Handy–Bessis bounds for the well exp(x) − 2 exp(−x) + 0.5 exp(−2x)

A particle on the whole line has H = ½p² + V, with V = exp(x) − 2 exp(−x) + 0.5 exp(−2x) and ħ = m = 1. Bound the lowest level, E₀.

Bounds, including derived ones, are rounded outwards (lower ones down, upper ones up). Widths and widening factors come from the printed numbers.

In z = eˣ the potential is z − 2z⁻¹ + 0.5z⁻², and a prime is d/dx = z d/dz. The lowest state has no node, so μₜ = ∫zᵗψ dx are the moments of a positive measure. For a test function h, (H − E)h = R with
  R = −0.5h″ + (z − 2z⁻¹ + 0.5z⁻² − E)h.
At E = E₀, ∫Rψ dx = 0. Taking h = zᵗ for any integer t gives
  μₜ₊₁ − [0.5t² + E]μₜ − 2μₜ₋₁ + 0.5μₜ₋₂ = 0
With μ₀ = 1, in terms of E, μ₁ and μ₋₁,
  μ₋₂ = 2E − 2μ₁ + 4μ₋₁
  μ₋₃ = −2 + 8E − 8μ₁ + 17μ₋₁ + 2Eμ₋₁
  μ₂ = 2 + 0.5μ₁ + Eμ₁ − 0.5μ₋₁
  μ₋₄ = −8 + 40E + 4E² − 40μ₁ − 4Eμ₁ + 82μ₋₁ + 16Eμ₋₁

Their Hankel matrix must be positive, also when weighted by z. Where that fails, some h has R > 0, which the integral above forbids at E₀. At E = −1.06,
  h = z³ + 1000z² − 3500z + 6000 − 1400z⁻¹ + 100z⁻²
  h″ = 9z³ + 4000z² − 3500z − 1400z⁻¹ + 400z⁻²
  R = z⁴ + 996.56z³ − 4442z² + 2040.5z + 12460 − 14434z⁻¹ + 5706z⁻² − 900z⁻³ + 50z⁻⁴
R is positive for z > 0, with minimum 14 at z ≈ 0.457. As h > 0 too, the local energy E + R/h exceeds E, and E₀ > −1.06 (Barta).
The table has the best bounds found as more moments are used, each with an exactly checked h. Diagonalization guides the search for E. The interval's width is relative to the first excitation energy, E₁ − E₀ ≈ 2.08.

moments | matrix size | E₀ | width | seconds
z⁻² to z² | 3 | ≥ −1.6 | — | 0.02
z⁻³ to z³ | 4 | ≥ −1.5 | — | 0.03
z⁻⁴ to z⁴ | 5 | ≥ −1.0 | — | 0.04
z⁻⁵ to z⁵ | 6 | [−0.9, 2.6] | 1.7 | 0.05
z⁻⁶ to z⁶ | 7 | [−0.86, 0.7] | 0.75 | 0.05
z⁻⁷ to z⁷ | 8 | [−0.59, 0.7] | 0.62 | 0.06
z⁻⁸ to z⁸ | 9 | [−0.59, −0.19] | 0.19 | 0.07
z⁻¹⁰ to z¹⁰ | 11 | [−0.409, −0.338] | 0.034 | 0.1
z⁻¹² to z¹² | 13 | [−0.376, −0.348] | 0.013 | 0.1
z⁻¹⁴ to z¹⁴ | 15 | [−0.370, −0.352] | 0.0087 | 0.2
z⁻¹⁶ to z¹⁶ | 17 | [−0.3659, −0.3577] | 0.0039 | 0.3

With moments from z⁻¹⁰ to z¹⁰: leaving out the matrix weighted by z widens the interval to [−0.61, −0.29], by a factor of 4.5.

Let E* be the lowest level for V = exp(x) − exp(−x) + 0.5 exp(−2x). With test functions h,
  R = −0.5h″ + (z − z⁻¹ + 0.5z⁻² − E)h
  μₜ₊₁ − [0.5t² + E]μₜ − μₜ₋₁ + 0.5μₜ₋₂ = 0
  μ₋₂ = 2E − 2μ₁ + 2μ₋₁
  μ₋₃ = −2 + 4E − 4μ₁ + 5μ₋₁ + 2Eμ₋₁
  μ₂ = 1 + 0.5μ₁ + Eμ₁ − 0.5μ₋₁
At E = 0.6,
  h = z³ + 200z² − 1000z + 3200 − 1000z⁻¹ + 100z⁻²
  h″ = 9z³ + 800z² − 1000z − 1000z⁻¹ + 400z⁻²
  R = z⁴ + 194.9z³ − 1521z² + 4100.5z − 1820 − 2500z⁻¹ + 2340z⁻² − 600z⁻³ + 50z⁻⁴
R is positive for z > 0, with minimum 35 at z ≈ 0.697. Also h > 0, so E* > 0.6.
At E = 4,
  h = z⁴ + 6000z³ − 140000z² + 1300000z − 3900000 + 1500000z⁻¹ − 200000z⁻² + 10000z⁻³
  h″ = 16z⁴ + 54000z³ − 560000z² + 1300000z + 1500000z⁻¹ − 800000z⁻² + 90000z⁻³
  R = z⁵ + 5988z⁴ − 191001z³ + 2134000.5z² − 9607000z + 15730000 − 2400000z⁻¹ − 2240000z⁻² + 865000z⁻³ − 110000z⁻⁴ + 5000z⁻⁵
R is positive for z > 0, with minimum 28000 at z ≈ 3.94. Here h changes sign at z ≈ 0.221 and 4.54. Kept only where h < 0, so that hR < 0, the test function is a trial state of energy below E, so E* < 4.
Moments from z⁻¹⁶ to z¹⁶ put E* in [1.2503, 1.2554], and E* − E₀ in [1.6080, 1.6213].